Bounds on the strength of the ¹Ag → ¹B₁u line of tetracyanoethylene

Tetracyanoethylene, C₆N₄, has the SMILES N#CC(C#N)=C(C#N)C#N, whose order numbers its heavy atoms. It is held planar, with these (y, z) in Å and their images under y → −y and z → −z: N1 (−2.06, −2.20), C2 (−1.43, −1.22), C3 (−0.69, 0). Ĥ is the Coulomb Hamiltonian of 10 π electrons (54 more are frozen) in 10 orbitals: π₁² π₂² π₃² π₄² π₅² of Hartree–Fock (RHF) in cc-pVDZ, and the 5 virtual π combinations closest to the STO-3G space. Its rounded integrals define a finite-basis problem, not the continuum one. Energies are in mEh, with totals counted from E(RHF) = −444.941 Eh. The Fock levels are π₁ −652 (25% each on C3 and C6), π₂ −568, π₃ −539, π₄ −530, π₅ −434 (21% each on C3 and C6), π₆ −3 (28% each on C3 and C6), π₇ 238, π₈ 250, π₉ 308 and π₁₀ 414 (18% each on C3 and C6). Percentages are uncertified weights of orbitals on atoms and, below, of vectors in excitations i → a of the RHF determinant (only the largest are listed). The active orbitals are then relaxed to minimize the mean energy of the two states below (CASSCF), and keep their names.

ψ₀ is the lowest of 4936 ¹Ag states and ψ₁ the lowest of 4816 ¹B₁u states (in D₂h), ω above it. Bound T = |⟨ψ₁|Σz|ψ₀⟩|, with the sum over electrons, in bohr, and this component's oscillator strength f = ⅔ωT² (ω in Eh), given sharp floors under the next level of each symmetry. The trial pairs φ₀, φ₁ start from the determinant with RHF's occupations and its best combination of single excitations (rank 0/1), and are improved by the Ritz method in their Krylov spaces. Bounds are rounded outwards. Widths are taken from the printed bounds; other table entries, intermediate steps and diagnostics use unrounded values.

As an exception, the bounds on f come from the printed ones on T and ω. The sines s₀ and s₁ and the margin e are rounded up, and the percentage after “at least” down.

ψ₁ is 40% π₄ → π₆, 17% π₃ π₅ → π₆² and 7.3% π₅² → π₆ π₈. The second levels, rounded down and proved by untimed Cholesky factorizations, are β = 110 for ¹Ag (27% π₅² → π₆²) and 254 for ¹B₁u (29% π₄ → π₆). Filling the highest eigenvalues of z in these orbitals, 4.14, 4.14, 2.28, 2.27 and 0, with 10 electrons gives ‖Σz‖ ≤ 25.7.

A trial state with mean energy E and spread σ is within an angle tan θ ≤ σ/(β − E) of its target; call the resulting sines s₀ and s₁. Let t = |⟨φ₁|Σz|φ₀⟩|, and let Δ_j = √(‖Σz φ_j‖² − t²) be the size of whatever else the operator makes of φ_j. Splitting each ψ along and across its φ, Cauchy–Schwarz puts T within e = s₁Δ₀ + s₀Δ₁ + s₀s₁‖Σz‖ of t cos θ₀ cos θ₁.

At Krylov 12, tan θ₀ ≤ 2.164/(110 + 144.62) and tan θ₁ ≤ 12.61/(254 − 100.89), so s₀ = 0.00850 and s₁ = 0.0821. There t = 0.8165, Δ₀ = 2.59 (49% π₅ → π₇ and 17% π₄ → π₆) and Δ₁ = 3.28 (22% π₂ → π₆ and 11% π₄² → π₆²). So e = 0.0821×2.59 + 0.00850×3.28 + 0.00850×0.0821×25.7 ≈ 0.259, and T lies between 0.9966×0.8165 − e and 0.8165 + e, in [0.55, 1.08]. Temple's corrections σ²/(β − E) are 0.0184 and 1.04, which put ω in [244.4, 245.6] about E₁ − E₀ = 245.51.
trial pair | dimensions | ms | t | Δ₀ | Δ₁ | s₀ | s₁ | T | ω | f
rank 0/1 | 1/6 | 0.4 | 1.935 | 2.67 | 4.75 | no bound, as E > β | – | – | – | –
Krylov 2 | 2/2 | 58 | 1.739 | 2.37 | 4.33 | 0.590 | 0.948 | [0, 21] | [−217, 434] | ≤ 130
Krylov 4 | 4/4 | 120 | 1.446 | 2.30 | 3.67 | 0.198 | 0.810 | [0, 8.2] | [66, 293] | [0, 14]
Krylov 6 | 6/6 | 170 | 1.127 | 2.44 | 3.33 | 0.0952 | 0.548 | [0, 4.2] | [193, 258] | [0, 3.1]
Krylov 8 | 8/8 | 230 | 0.9652 | 2.53 | 3.33 | 0.0386 | 0.275 | [0, 2.1] | [235, 249] | [0, 0.74]
Krylov 12 | 12/12 | 350 | 0.8165 | 2.59 | 3.28 | 0.00850 | 0.0821 | [0.55, 1.08] | [244.4, 245.6] | [0.04, 0.20]
Krylov 16 | 16/16 | 460 | 0.7991 | 2.60 | 3.26 | 0.000972 | 0.0135 | [0.760, 0.838] | [245.341, 245.370] | [0.094, 0.115]
Krylov 24 | 24/24 | 710 | 0.8016 | 2.60 | 3.26 | 1.13×10⁻⁵ | 0.000785 | [0.7994, 0.8037] | [245.364, 245.365] | [0.1045, 0.1057]

At Krylov 24, 98% of e comes from the upper state's angle alone; the upper state is 153 below its β, and the lower one 255. T's interval, of first order in the errors, is 0.54% of its middle wide, while ω's, of second order, is 0.00041%. This space has no diffuse or outer correlating orbitals, so the real line can lie far from the model's. The starting pair gives f = 0.756, at least 615% too high.